Extinction rate of a population with one-way infection and drift

Each site of an infinite chain is empty (0) or holds a particle (1). Strings of adjacent sites change as follows:
1 → 0 at rate 1
10 → 11 at rate 0.25
01 → 10 at rate 1.5
Bound the gap α above the empty state: the supremum of the rates at which the mean particle number decays exponentially from every finite start.

Bounds are rounded outwards (lower ones down, upper ones up). Percentages come from the printed bounds.

Let [w] count the occurrences of a pattern w, with * for any site, and let a prime denote the expected rate of change. Empty sites can be eliminated, as in [10] = [1] − [11]. Then
[1]′ = −0.75[1] − 0.25[11]
[11]′ = 0.25[1] − 3.75[11] + 1.75[1*1] − 0.25[111]

Lower bounds. These equations need not close. It is enough to find a combination F, at least a multiple of the particle number, with F′ ≤ −γF in every finite configuration; then α ≥ γ.
- F = [1] has F′ = −0.75[1] − 0.25[11]. On the configurations 1, 11, 101, 111, 1001, 1011, 1101, 1111, −F′/F is 0.75, 0.88, 0.75, 0.92, 0.75, 0.83, 0.83, 0.94. In general −F′ − 0.75F = 0.25[11] ≥ 0, so α ≥ 0.75.
- F = 12[1] − [11] = 11[1] + [01] has F′ = −9.25[1] + 0.75[11] − 1.75[1*1] + 0.25[111]. On the configurations 1, 11, 101, 111, 1001, 1011, 1101, 1111, −F′/F is 0.77, 0.77, 0.84, 0.82, 0.77, 0.82, 0.82, 0.84. In general −F′ − 0.77F = 0.01[1] + 0.02[11] + 1.75[101] + 1.5[111] ≥ 0, so α ≥ 0.77.

Upper bounds. Ending the process once its particles span more than 3 sites only speeds the decay. The shapes 1, 11, 101, 111 then have the generator G = [[−1.25,0.25,0,0], [2,−3.75,1.5,0.25], [2,1.5,−5.5,0.25], [0,2,1,−4.75]]. The vector f = (8, 10, 7, 7) has −Gf = (7.5, 9.25, 5.75, 6.25) ≤ 0.938f, so α ≤ 0.938. Widths 2, 4, 6, 9, 12 with f optimized give 1.07, 0.863, 0.805, 0.7839, 0.78037 (the last in 4 s).

An F with F′ ≥ −γF likewise gives α ≤ γ. Linear programs over the patterns up to each length, verified in integers, give:
length | α ≥ | α ≤ | seconds
1 | 0.750 | 1.00 | 0.2
2 | 0.7709 | 0.912 | 0.2
3 | 0.7774 | 0.841 | 0.2
4 | 0.7790 | 0.810 | 0.2
5 | 0.77951 | 0.795 | 0.3
6 | 0.77963 | 0.7873 | 0.4
8 | 0.77967 | 0.7818 | 4

So 0.77967 ≤ α ≤ 0.78037, a width of 0.090% of the upper bound. Counts of single sites reach 96% of the upper bound.